Casimir bounds for spins 1/2 on a square gyrobicupola

All 16 sites have spin s = 1/2. H = Σ J Sᵢ·Sⱼ over 32 bonds:
J = 1 on the path 1–2–…–8, 1–8, 1–9, 1–16, 2–9, 2–13, 3–10, 3–13, 4–10, 4–14, 5–11, 5–14, 6–11, 6–15, 7–12, 7–15, 8–12, 8–16, 9–10, 9–12, 10–11, 11–12, 13–14, 13–16, 14–15, 15–16
Bound E₀, the lowest of its 65,536 energies, by splitting H into solvable pieces.

Bounds are rounded outwards (lower ones down, upper ones up). Gaps, the slack and its shares come from the printed numbers.

If H is a sum of pieces, E₀ is at least the sum of their lowest eigenvalues. S(A) sums the spins on the sites A, so S(A)² = Σ s(s+1) + 2Σ Sᵢ·Sⱼ. Two such spins of sizes a and b, coupled to c (written a ⊗ b → c), have S(A)·S(B) = [c(c+1) − a(a+1) − b(b+1)]/2. Images are under the 16 symmetries generated by (1 2)(3 8)(4 7)(5 6)(10 12)(13 16)(14 15) and (1 8 7 6 5 4 3 2)(9 16 12 15 11 14 10 13).

Minimizing each bond, E₀ ≥ −32×(1/2)×(1/2 + 1) = −24. That would need S₁·S(2,8,9,16) = −4×0.75 = −3, below its minimum −1.5.

A star is a site with some of its neighbours. A linear program shares the couplings among stars:
  0.5 S₁·S(2,8,9,16) ≥ −0.5×(1/2)×(2 + 1) = −0.75 [8 images]
  0.5 S₉·S(1,2,10,12) ≥ −0.5×(1/2)×(2 + 1) = −0.75 [8 images]
Pairs in several pieces get their full J: 2×0.5 = 1 on 1–2, 1–9, 9–10 (and pairs equivalent by symmetry). So E₀ ≥ −8×0.75 − 8×0.75 = −12. No weights do better: ⟨Sᵢ·Sⱼ⟩ = −0.25 on 1–2, 9–10; −0.5 on 1–9 (and images) obeys all such inequalities at this energy. But it makes S(1,2,9)² = 2.25 + 2×(−0.25 − 2×0.5) = −0.25, below its minimum 0.75.

Adding triangles:
  0.5 S(1,2,9)² ≥ 0.5×(1/2)×(3/2) = 0.375 [8 images]
  0.5 S₉·S(10,12) ≥ −0.5×(1/2)×(1 + 1) = −0.5 [8 images]
Pairs in several pieces get their full J: 2×0.5 = 1 on 9–10 (and pairs equivalent by symmetry). Subtract the squares' s(s+1) terms, 12×0.75 = 9. So E₀ ≥ 8×0.375 − 8×0.5 − 9 = −10. Bicliques such as S(1,12)·S(8,9) gain nothing.

S(A)², S(B)² and S(A)·S(B) commute, so mixed pieces are solvable too, bonded or not:
  (9/196) S(1,2)·S(3,8,9) + (45/784) S(1,2)² is least at 1 ⊗ 3/2 → 1/2: (9/196)×(−5/2) + (45/784)×2 = 0 [8 images]
  −(3/28) S(1,2)·S(9,10,12) + (3/112) S(1,2)² + (1/28) S(9,10,12)² is least at 1 ⊗ 3/2 → 5/2: −(3/28)×(3/2) + (3/112)×2 + (1/28)×(15/4) = 3/112 [8 images]
  (3/7) S₉·S(1,2,10,12) + (3/56) S(1,2,10,12)² is least at 1/2 ⊗ 2 → 3/2: (3/7)×(−3/2) + (3/56)×6 = −9/28 [8 images]
  (31/98) S(1,2,9)² ≥ (31/98)×(1/2)×(3/2) = 93/392 [8 images]
  −(9/98) S₁·S₃ ≥ −(9/98)×(1/2)×(1/2) = −9/392; likewise S₁·S₇, S₂·S₄, S₂·S₈, S₃·S₅, S₄·S₆, S₅·S₇ and S₆·S₈
  −(5/14) S₉·S₁₁ ≥ −(5/14)×(1/2)×(1/2) = −5/56; likewise S₁₀·S₁₂, S₁₃·S₁₅ and S₁₄·S₁₆
Pairs in several pieces get their full J: 31/49 + 45/392 + 3/28 + 3/56 + 2×9/196 = 1 on 1–2; 2×9/196 − 9/98 = 0 on 1–3; 31/49 + 3/7 + 9/196 − 3/28 = 1 on 1–9; 3/28 − 3/28 = 0 on 1–10, 1–12; 2×3/7 + 2×1/14 = 1 on 9–10; 2×3/28 + 2×1/14 − 5/14 = 0 on 9–11 (and pairs equivalent by symmetry). Subtract the squares' s(s+1) terms, (564/49)×(3/4) = 423/49. So E₀ ≥ 8×3/112 − 8×9/28 + 8×93/392 − 8×9/392 − 4×5/56 − 423/49 = −472/49.

Any state's mean energy bounds E₀ from above. A collinear state with 4, 8, 9, 11, 13, 15 down frustrates 1–2, 1–16, 2–3, 3–10, 5–6, 5–14, 6–7, 7–12 and gives −24×0.25 + 8×0.25 = −4. In a coupled state Sᵢ acts as gᵢS(A) (projection theorem), with g = 1 at first. Joining A to B adds the energy K times the product S(A)·S(B), where K = Σ J gᵢgⱼ over the bonds between them:
  Align S(5,10) to 1: g = 1/2.
  Align S(8,9) to 1: g = 1/2.
  Align S(13,15) to 1: g = 1/2.
  Align S(14,16) to 1: g = 1/2.
  S₂ with S₃, 1/2 ⊗ 1/2 → 0: product (0 − 0.75 − 0.75)/2 = −0.75, K = 1, energy −0.75.
  S₆ with S₇, 1/2 ⊗ 1/2 → 0: product (0 − 0.75 − 0.75)/2 = −0.75, K = 1, energy −0.75.
  S₁ with S(8,9), 1/2 ⊗ 1 → 1/2: product (0.75 − 0.75 − 2)/2 = −1, K = 2×1×(1/2) = 1, energy −1; g scales by (0.75 − 1)/0.75 = −1/3 and 4/3.
  S(1,8,9) with S₁₁, 1/2 ⊗ 1/2 → 1: product (2 − 0.75 − 0.75)/2 = 0.25, K = 0, energy 0; g scales by 1/2 and 1/2.
  S(1,8,9,11) with S₁₂, 1 ⊗ 1/2 → 1/2: product (0.75 − 2 − 0.75)/2 = −1, K = 2×1×(1/3) + 1×(1/2) = 7/6, energy −7/6; g scales by (2 − 1)/0.75 = 4/3 and −1/3.
  S(13,15) with S(14,16), 1 ⊗ 1 → 0: product (0 − 2 − 2)/2 = −2, K = 4×1×(1/2)×(1/2) = 1, energy −2.
  S₄ with S(5,10), 1/2 ⊗ 1 → 1/2: product (0.75 − 0.75 − 2)/2 = −1, K = 2×1×(1/2) = 1, energy −1; g scales by (0.75 − 1)/0.75 = −1/3 and 4/3.
  S(1,8,9,11,12) with S(4,5,10), 1/2 ⊗ 1/2 → 0: product (0 − 0.75 − 0.75)/2 = −0.75, K = 1×(4/9)×(2/3) + 2×1×(2/3)×(2/3) = 32/27, energy −8/9.
So E₀ ≤ −2×0.75 − 2×1 − 7/6 − 2 − 8/9 = −68/9, with S = 0.

method | certified E₀ | relative gap to −8.4113
32 bonds | ≥ −24.0000 | 185%
+ 176 stars | ≥ −12.0000 | 43%
+ 8 triangles | ≥ −10.0000 | 19%
+ 10 bicliques | ≥ −10.0000 | 19%
44 pieces as above | ≥ −9.6327 | 15%
best mixed pieces found on pairs, ≤ 6 connected sites, stars or bicliques (0.1 s) | ≥ −9.6096 | 14%
SDP, ⟨O†O⟩ ≥ 0 for O linear in the spins (12 moments, <0.1 s) | ≥ −15.0001 | 78%
SDP, O quadratic (394 moments, 0.7 s) | ≥ −8.7801 | 4.4%
collinear | ≤ −4.0000 | 52%
coupled | ≤ −7.5555 | 10%
matrix-product state (70 multiplets kept, S = 0, 2 s) | ≤ −8.4113 | 0

Uncertified ⟨Sᵢ·Sⱼ⟩, averaged over images, in the matrix-product state (coupled state in brackets): −0.395 (−0.313) on 1–2, −0.100 (−0.104) on 1–9, −0.455 (−0.424) on 9–10. The last split's slack, −8.4113 + 9.6327 = 1.2214, divides among its pieces by how far their means in that state (from unrounded correlations) exceed their minima:
piece | mean | minimum | share with images
(31/98) S(1,2,9)² | 0.3347 | 93/392 | 64%
−(3/28) S(1,2)·S(9,10,12) + (3/112) S(1,2)² + (1/28) S(9,10,12)² | 0.0495 | 3/112 | 15%
(3/7) S₉·S(1,2,10,12) + (3/56) S(1,2,10,12)² | −0.310 | −9/28 | 7%
−(9/98) S₁·S₃ | −0.013 | −9/392 | 7%
(9/196) S(1,2)·S(3,8,9) + (45/784) S(1,2)² | 0.0081 | 0 | 5%
−(5/14) S₉·S₁₁ | −0.0831 | −5/56 | 2%